Landau levels with both Rashba and Dresselhaus coupling

An electron in the continuum plane has H = ½π² + 0.6(σ_xπ_y − σ_yπ_x) + 0.1(σ_xπ_x − σ_yπ_y), with π = p + 0.25(−y, x) for a field B = 0.5, Pauli matrices σ and ħ = m = e = 1. With n the Landau index, the parity (−1)ⁿσ_z is conserved. Enclose E, the third Landau level of parity −1.

Bounds, including intermediate ones, are rounded outwards (lower ones down, upper ones up). Relative gaps and percentages come from the printed numbers.

The state (n, σ_z) has energy ½(n + ½). The Rashba term joins (n, ↑) to (n + 1, ↓), with the squared element 2·0.5·0.6²(n + 1) = 0.36(n + 1). The Dresselhaus term joins (n, ↓) to (n + 1, ↑), with 0.01(n + 1). The sector is a chain with energies aᵢ and bonds bᵢ from i to i + 1:
i | n, spin | aᵢ | bᵢ²
0 | 0, ↓ | 0.25 | 0.01
1 | 1, ↑ | 0.75 | 0.72
2 | 2, ↓ | 1.25 | 0.03
3 | 3, ↑ | 1.75 | 1.44
4 | 4, ↓ | 2.25 | 0.05
5 | 5, ↑ | 2.75 | 2.16
6 | 6, ↓ | 3.25 | 0.07
7 | 7, ↑ | 3.75 | 2.88
8 | 8, ↓ | 4.25 | 0.09
9 | 9, ↑ | 4.75 | 3.6
10 | 10, ↓ | 5.25 | 0.11
11 | 11, ↑ | 5.75 | 4.32

Cutting the chain gives upper bounds. For lower bounds, Cauchy–Schwarz trades each bond b of the tail for shifts −w and −b²/w of its two sites. If the tail then stays above ε, there are at most as many levels below ε as negative pivots dᵢ = aᵢ − ε − bᵢ²/dᵢ₊₁.

Keep 5 sites, with w alternating between 0.047 and 0.89 from b₄ on. Site 5 becomes 2.75 − 0.89 − 0.05/0.047 ≥ 0.796, and site 6 becomes 3.25 − 0.047 − 2.16/0.89 ≥ 0.776. Every two sites these rise by 0.57 and 0.19. At ε = 0.755:
  d₄ = 1.495 − 0.047 ≈ 1.448
  d₃ = 0.995 − 1.44/1.448 ≈ 0.00052486
  d₂ = 0.495 − 0.03/0.00052486 ≈ −56.66
  d₁ = −0.005 + 0.72/56.66 ≈ 0.00771
  d₀ = −0.505 − 0.01/0.00771 ≈ −1.8
With two negative pivots, E ≥ 0.755. The plain cut at ε = 0.775 has
  d₄ = 1.475
  d₃ = 0.975 − 1.44/1.475 ≈ −0.00127
  d₂ = 0.475 + 0.03/0.00127 ≈ 24.1
  d₁ = −0.025 − 0.72/24.1 ≈ −0.0549
  d₀ = −0.525 + 0.01/0.0549 ≈ −0.34
With three negative pivots, E ≤ 0.775.

Keep 10 sites, with w alternating between 0.81 and 0.027 from b₉ on. Site 10 becomes 5.25 − 0.027 − 3.6/0.81 ≥ 0.77855555, and site 11 becomes 5.75 − 0.81 − 0.11/0.027 ≥ 0.86592592. Every two sites these rise by 0.11 and 0.26. At ε = 0.75653181:
  d₉ = 3.99346819 − 0.81 ≈ 3.1834682
  d₈ = 3.49346819 − 0.09/3.1834682 ≈ 3.465197136
  d₇ = 2.99346819 − 2.88/3.465197136 ≈ 2.162346644
  d₆ = 2.49346819 − 0.07/2.162346644 ≈ 2.4610959521
  d₅ = 1.99346819 − 2.16/2.4610959521 ≈ 1.1158104139
  d₄ = 1.49346819 − 0.05/1.1158104139 ≈ 1.44865771021
  d₃ = 0.99346819 − 1.44/1.44865771021 ≈ −0.00055544295
  d₂ = 0.49346819 + 0.03/0.00055544295 ≈ 54.50442
  d₁ = −0.00653181 − 0.72/54.50442 ≈ −0.01974175
  d₀ = −0.50653181 + 0.01/0.01974175 ≈ 0.0000089
With two negative pivots, E ≥ 0.75653181. The plain cut at ε = 0.75653194 has
  d₉ = 3.99346806
  d₈ = 3.49346806 − 0.09/3.993468 ≈ 3.47093126
  d₇ = 2.99346806 − 2.88/3.47093126 ≈ 2.16371956
  d₆ = 2.49346806 − 0.07/2.16371956 ≈ 2.461116363
  d₅ = 1.99346806 − 2.16/2.461116363 ≈ 1.115817563
  d₄ = 1.49346806 − 0.05/1.115817563 ≈ 1.4486578673
  d₃ = 0.99346806 − 1.44/1.4486578673 ≈ −0.00055546516
  d₂ = 0.49346806 + 0.03/0.00055546516 ≈ 54.502256
  d₁ = −0.00653194 − 0.72/54.502256 ≈ −0.019742402
  d₀ = −0.50653194 + 0.01/0.019742402 ≈ −0.0000080
With three negative pivots, E ≤ 0.75653194.

In exact arithmetic, with gaps relative to the cyclotron energy 0.5:
sites | first w | lower | upper | relative gap | seconds
3 | 0.2 | 0.5 | 1.9 | 2.8 | 0.03
4 | 1 | 0.74 | 1.67 | 1.9 | 0.04
5 | 0.047 | 0.755 | 0.775 | 0.040 | 0.04
6 | 0.88 | 0.7564 | 0.7643 | 0.016 | 0.03
8 | 0.84 | 0.756531 | 0.756582 | 1.0e-4 | 0.03
10 | 0.81 | 0.75653181 | 0.75653194 | 2.6e-7 | 0.03
12 | 0.79 | 0.75653181908 | 0.75653181922 | 2.8e-10 | 0.04

The eigenstate's weights on sites 0 to 9 are about 9.4e-4, 0.0240, 5.8e-6, 0.5656, 0.3881, 0.0156, 0.0056, 8.3e-5, 2.0e-5 and 1.8e-7 (uncertified). They give ⟨σ_z⟩ ≈ 0.211. Second-order perturbation theory from site 2 gives 1.25 + 0.72/0.5 − 0.03/0.5 ≈ 2.630, which is above the best upper bound by 375% of 0.5.

The first three levels of each parity:
parity | level | lower | upper
+1 | 1 | −0.15747 | −0.15746
+1 | 2 | 0.41173 | 0.41174
+1 | 3 | 1.11020 | 1.11021
−1 | 1 | 0.06922 | 0.06923
−1 | 2 | 0.28230 | 0.28231
−1 | 3 | 0.75653 | 0.75654
The ground level has parity +1, and the first gap lies between 0.22668 and 0.22670.